The equation of state of the Hubbard model on a chain with triangles and five sites per cell

Spin-½ electrons move on an infinite one-dimensional lattice with sites A, B, C, D and E in each cell. Each cell's bonds, with the far end's cell offset in brackets, are of four types:
  α: A–C, A–D
  β: A–E
  γ: B–E, E–B(1)
  δ: C–D
Coordination numbers are 3 for A and E, and 2 for B, C and D.

  H = −Σ_bonds t T_ij + Σ_sites U d_i,

with T_ij = Σ_σ (c†_iσ c_jσ + h.c.), n_i = n_i↑ + n_i↓ and d_i = n_i↑ n_i↓. Here t = 1 and U = 12. Let e(n) be the ground-state energy per site at n electrons per site. What do bounds on it prove about the chemical potential, the charge gap at n = 1 and phase separation?

Bounds are rounded outwards (lower ones down, upper ones up). Percentages come from the printed numbers.

Lower bounds come from Anderson's argument. In a symmetry-averaged state equivalent terms have equal means, so one cell of H − μ Σ n_i has the same mean as any cluster operator h with the same total coefficient for each type of term. That mean is at least the lowest level of h over all particle numbers, or the sum of these if several clusters share h. The equivalent sites are C ~ D. The coefficients are optimized on the sites A0 C0 D0 E0 (I) and A0 B0 E0 B1 (II), and then on E0 A1 B1 C1 D1 E1 B2 E2, there with T_ij and S_i·S_j allowed on further pairs (S_i the spin at i), in 4 s a point. Sites are named by position, so B1 is site B of cell 1. Upper bounds are from matrix-product states of bond dimension up to 56. The gap between the two is given relative to the energy that the upper bound gains over uncorrelated sites, filled at random so as to minimize just the on-site terms.

At n = 1, with sites numbered from 1 as listed, the coefficients on four sites, at μ = 6.71, round to
  h on I = −2(T_12 + T_13)/2 − 0.31 T_14 − T_23 + 10.64 d_1 + 24(d_2 + d_3)/2 − 0.06 d_4 − 5.32 n_1 − 13.42(n_2 + n_3)/2 + 0.03 n_4.
  h on II = −0.69 T_13 − 2(T_23 + T_34)/2 + 1.36 d_1 + 12(d_2 + d_4)/2 + 12.06 d_3 − 1.39 n_1 − 6.71(n_2 + n_4)/2 − 6.74 n_3.
With 0, 1, 2, … electrons the lowest levels are about 0.00, −8.37, −15.21, −19.282, −19.280, −19.285, −15.45, −9.16, −2.84 on I; 0.00, −7.32, −11.25, −14.21, −15.615, −15.617, −13.43, −10.26, −4.26 on II. The proved minima give e ≥ [−19.2847 − 15.6174 + 6.71 × 5]/5 ≥ −0.2705. A separate certificate, not shown, has less rounded coefficients, and its own minima over all particle numbers give −0.2691.

The table's other lower bounds, including all those on 8 sites, come from separate certificates that are not shown. Unless stated otherwise, what follows uses the better lower bound in each row. Each certificate holds at every density, as a line of slope μ below e(n).
n | lower bound, 4 sites | lower bound, 8 sites | upper bound | uncorrelated sites | gap | the better bound's line
1/5 | −0.4973 | −0.4710 | −0.4629 | 0 | 1.7% | −0.0582 − 2.064n
2/5 | −0.8252 | −0.7664 | −0.7582 | 0 | 1.1% | −0.4192 − 0.868n
3/5 | −0.9309 | −0.8655 | −0.8444 | 0 | 2.5% | −0.8223 − 0.072n
4/5 | −0.7234 | −0.6844 | −0.6641 | 0 | 3.1% | −2.1156 + 1.789n
1 | −0.2691 | −0.2287 | −0.2244 | 0 | 1.9% | −6.2407 + 6.012n
6/5 | 1.7520 | 1.7983 | 1.8153 | 2.4000 | 2.9% | −10.7969 + 10.496n
7/5 | 3.9807 | 4.0443 | 4.0618 | 4.8000 | 2.4% | −12.9377 + 12.13n
8/5 | 6.5390 | 6.5883 | 6.6088 | 7.2000 | 3.5% | −14.1653 + 12.971n
9/5 | 9.1736 | 9.1940 | 9.2125 | 9.6000 | 4.8% | −14.8126 + 13.337n
Exactly, e(0) = 0 and e(2) = 12.

Since e is convex, its slopes on either side of n lie between those of any chords to a lower and a higher density. The best chords give:
  n = 1/5: μ ≥ (−0.4710 − 0)/0.2 ≥ −2.36 and μ ≤ (−0.7582 + 0.4710)/0.2 ≤ −1.43
  n = 2/5: μ ≥ (−0.7664 + 0.4629)/0.2 ≥ −1.52 and μ ≤ (−0.8444 + 0.7664)/0.2 ≤ −0.39
  n = 3/5: μ ≥ (−0.8655 + 0.7582)/0.2 ≥ −0.54 and μ ≤ (−0.6641 + 0.8655)/0.2 ≤ 1.01
  n = 4/5: μ ≥ (−0.6844 + 0.8444)/0.2 ≥ 0.80 and μ ≤ (−0.2244 + 0.6844)/0.2 ≤ 2.30
  n = 1: μ ≥ (−0.2287 + 0.6641)/0.2 ≥ 2.17 and μ ≤ (1.8153 + 0.2287)/0.2 ≤ 10.22
  n = 6/5: μ ≥ (1.7983 + 0.2244)/0.2 ≥ 10.11 and μ ≤ (4.0618 − 1.7983)/0.2 ≤ 11.32
  n = 7/5: μ ≥ (4.0443 − 1.8153)/0.2 ≥ 11.14 and μ ≤ (6.6088 − 4.0443)/0.2 ≤ 12.83
  n = 8/5: μ ≥ (6.5883 − 4.0618)/0.2 ≥ 12.63 and μ ≤ (9.2125 − 6.5883)/0.2 ≤ 13.13
  n = 9/5: μ ≥ (9.1940 − 6.6088)/0.2 ≥ 12.92 and μ ≤ (12 − 9.1940)/0.2 ≤ 14.03
The charge gap at n = 1, the jump of the slope, is at most 10.22 − 2.17 = 8.05. Chords cannot show that it is positive.

If two densities coexist, e is linear between them. That rules out these pairs, and any that enclose them:
  0 and 2/5: mixed with weights 1/2 and 1/2, they have energy at least −0.3832, but e(1/5) ≤ −0.4629;
  1/5 and 3/5: mixed with weights 1/2 and 1/2, they have energy at least −0.6683, but e(2/5) ≤ −0.7582;
  2/5 and 4/5: mixed with weights 1/2 and 1/2, they have energy at least −0.7254, but e(3/5) ≤ −0.8444;
  3/5 and 1: mixed with weights 1/2 and 1/2, they have energy at least −0.5471, but e(4/5) ≤ −0.6641;
  4/5 and 6/5: mixed with weights 1/2 and 1/2, they have energy at least 0.5569, but e(1) ≤ −0.2244;
  1 and 7/5: mixed with weights 1/2 and 1/2, they have energy at least 1.9078, but e(6/5) ≤ 1.8153;
  6/5 and 8/5: mixed with weights 1/2 and 1/2, they have energy at least 4.1933, but e(7/5) ≤ 4.0618;
  7/5 and 9/5: mixed with weights 1/2 and 1/2, they have energy at least 6.6191, but e(8/5) ≤ 6.6088;
  8/5 and 2: mixed with weights 1/2 and 1/2, they have energy at least 9.2941, but e(9/5) ≤ 9.2125.

At a given μ the density minimizes e − μn. A line a + sn and a trial value Φ of e − μn then require a + (s − μ)n ≤ Φ.
  At μ = 1 the state with n = 4/5 reaches −1.4641, so n ≥ (−1.4641 + 0.8223)/(−0.072 − 1) ≥ 0.59 and n ≤ (−1.4641 + 2.1156)/(1.789 − 1) ≤ 0.83.
  At μ = 4 the state with n = 1 reaches −4.2244, so n ≥ (−4.2244 + 2.1156)/(1.789 − 4) ≥ 0.95 and n ≤ (−4.2244 + 6.2407)/(6.012 − 4) ≤ 1.01.
  At μ = 7 the state with n = 1 reaches −7.2244, so n ≥ (−7.2244 + 6.2407)/(6.012 − 7) ≥ 0.99 and n ≤ (−7.2244 + 10.7969)/(10.496 − 7) ≤ 1.03.
  At μ = 10.5 the state with n = 6/5 reaches −10.7847, so n ≥ (−10.7847 + 6.2407)/(6.012 − 10.5) ≥ 1.01 and n ≤ (−10.7847 + 12.9377)/(12.13 − 10.5) ≤ 1.33.